Density-matrix conditions for a 12-site piece of the triangular lattice in the attractive Hubbard model

The sites, with one orbital each, lie on a triangular grid:

 1   2   3   4       5
   6   7       8   9  10
    11              12

The 17 nearest-neighbour bonds are 1–2–3–4, 6–7, 8–9–10, 1–6, 2–6, 2–7, 3–7, 4–8, 5–9, 5–10, 6–11, 7–11, 9–12 and 10–12. The Hamiltonian is H = −t Σ hᵢⱼ + U Σ nᵢ↑nᵢ↓, where hᵢⱼ = Σσ (c†ᵢσ cⱼσ + h.c.) hops along a bond. Here t = 1 and U = −2, so energies are in units of t.

We bound E₀, the lowest energy of this finite lattice model with 14 electrons and any spin, by minimizing ⟨H⟩ under conditions that every two-electron density matrix obeys. The dual solutions are verified in interval arithmetic.

Bounds are rounded outwards (lower ones down, upper ones up, after a tiny safety margin that can shift even round values). Gaps, gains and their percentages come from the printed numbers.

The one-electron levels are −3.271, −2.707, −1.414, −0.618, −0.501, 0, 0.530, 1.260, 1.414, 1.618, 1.689 and 2, so 14 free electrons close a shell below a gap of 0.730. The best determinant found gives E₀ ≤ −24.697 and a Lanczos vector of spin 0 over 627,264 determinants gives E₀ ≤ −25.233, a correlation energy of 0.536.

Averaged over spin rotations and the four permutations of the sites that preserve H, the one- and two-electron density matrices have 2415 distinct entries, which fix ⟨H⟩ and are tied by ⟨Σnᵢ⟩ = 14 and ⟨c†c(Σnᵢ − 14)⟩ = 0. Condition D asks for ⟨A†A⟩ ≥ 0 for every combination A of products cc, which gives blocks of 78 singlet and 66 triplet pairs. Alone, it lets all 91 electron pairs take the ground state of two electrons with the one-body terms divided by 13. That energy is at least −2.0454 for a singlet and −0.4599 for a triplet, so E₀ ≥ 91×(−2.0454) = −186.1314. This puts 5.47 electrons in one orbital.

Q does the same for c†c†, and G for c†c less a constant, with 144 charge and 144 spin operators. T1 and T2 ask for ⟨A†A + AA†⟩ ≥ 0 with A made of ccc or of c†cc, in which three-electron terms cancel. Here their terms lie on at most two sites or on one of the 24 connected triples. Symmetry splits the blocks further.

conditions | largest block | seconds | E₀ ≥ | gap/correlation energy
DQ | 49 | 6.7 | −96.478 | 13292%
DG | 86 | 9.8 | −25.535 | 56%
DQG | 86 | 9.6 | −25.383 | 28%
DQG + T1 | 104 | 10 | −25.366 | 25%
DQG + T2 terms within a bond | 86 | 11 | −25.379 | 27%
DQG + T2 terms on any two sites | 240 | 17 | −25.335 | 19%
DQG + T1 + T2 | 321 | 29 | −25.279 | 8.6%

The optima found violate the missing conditions by these lowest eigenvalues, for A with a unit vector of coefficients over distinct products of spin orbitals.

optimum | Q (singlet, triplet) | G (charge, spin) | T1 (spin ½, 3/2) | T2 (spin ½, 3/2)
D | −3.5, −3.4 | −25, −33 | −4.9, −4.9 | −33, −33
DQ | imposed | −4.0, −4.0 | −0.48, −0.45 | −4.0, −4.0
DG | −0.055, −0.013 | imposed | −0.024, −0.0038 | −0.059, −0.041
DQG | imposed | imposed | −0.018, −0.0022 | −0.029, −0.015
DQG + T1 | imposed | imposed | imposed | −0.015, −0.0088

A most violated T2 operator at the DQG optimum has 0.1%, 69.3% and 30.6% of its weight on one, two and three sites. Of the 0.104 that T1 and T2 gain together, T1 alone brings 16% and T2 within bonds 4%. Taking one block out of DQG lowers its unrounded bound by 70.260 for G's spin block, 0.040 for Q's singlets, 0.025 for G's charge block, 0.012 for D's singlets and 0.008 for Q's triplets, and by under 0.001 for D's triplets. Some of the uncertified optimal moments compare with the symmetry-averaged trial state's as follows.

moment | DQ | DQG | all five | trial state
⟨n₁⟩ | 1.155 | 1.345 | 1.358 | 1.359
⟨n₂⟩ | 1.176 | 0.903 | 0.908 | 0.904
⟨n₃⟩ | 1.215 | 1.106 | 1.093 | 1.082
⟨n₄⟩ | 1.152 | 1.612 | 1.609 | 1.637
⟨n₅⟩ | 1.126 | 1.479 | 1.486 | 1.490
⟨n₁↑n₁↓⟩ | 3.914 | 0.525 | 0.524 | 0.521
⟨n₂↑n₂↓⟩ | 3.800 | 0.278 | 0.267 | 0.258
⟨n₃↑n₃↓⟩ | 3.688 | 0.377 | 0.360 | 0.349
⟨n₄↑n₄↓⟩ | 3.925 | 0.697 | 0.691 | 0.705
⟨n₅↑n₅↓⟩ | 4.019 | 0.609 | 0.608 | 0.610
⟨h₁₂⟩ | 0.240 | 0.899 | 0.896 | 0.902
⟨h₁₆⟩ | 0.229 | 1.121 | 1.131 | 1.147
⟨h₂₃⟩ | 0.227 | 0.971 | 0.978 | 0.990
⟨h₂₆⟩ | 0.229 | 0.569 | 0.564 | 0.556
⟨h₂₇⟩ | 0.206 | 0.862 | 0.868 | 0.875
⟨S₁·S₂⟩ | −0.032 | −0.062 | −0.065 | −0.067
⟨S₁·S₆⟩ | −0.030 | −0.090 | −0.093 | −0.097
⟨S₂·S₃⟩ | −0.030 | −0.069 | −0.074 | −0.076
⟨S₂·S₆⟩ | −0.033 | −0.026 | −0.032 | −0.033
natural occupation 6 | 1.089 | 1.937 | 1.944 | 1.948
natural occupation 7 | 1.021 | 1.882 | 1.880 | 1.907
natural occupation 8 | 1.000 | 0.105 | 0.091 | 0.079
natural occupation 9 | 1.000 | 0.092 | 0.083 | 0.074

As the electron number N varies, the first three rungs give these lower bounds.

N | best determinant | trial spin | E₀ ≤ | DQ | DG | DQG | last gap/correlation energy
10 | −21.697 | 0 | −22.237 | −92.105 | −22.454 | −22.394 | 29%
11 | −22.114 | 1/2 | −22.680 | −111.317 | −23.407 | −23.321 | 113%
12 | −23.564 | 0 | −24.131 | −132.001 | −24.374 | −24.306 | 31%
13 | −23.920 | 1/2 | −24.442 | −113.849 | −25.025 | −24.839 | 76%
14 | −24.697 | 0 | −25.233 | −96.478 | −25.535 | −25.383 | 28%
15 | −24.470 | 1/2 | −24.951 | −80.747 | −25.754 | −25.429 | 99%
16 | −24.883 | 0 | −25.343 | −66.853 | −25.791 | −25.479 | 30%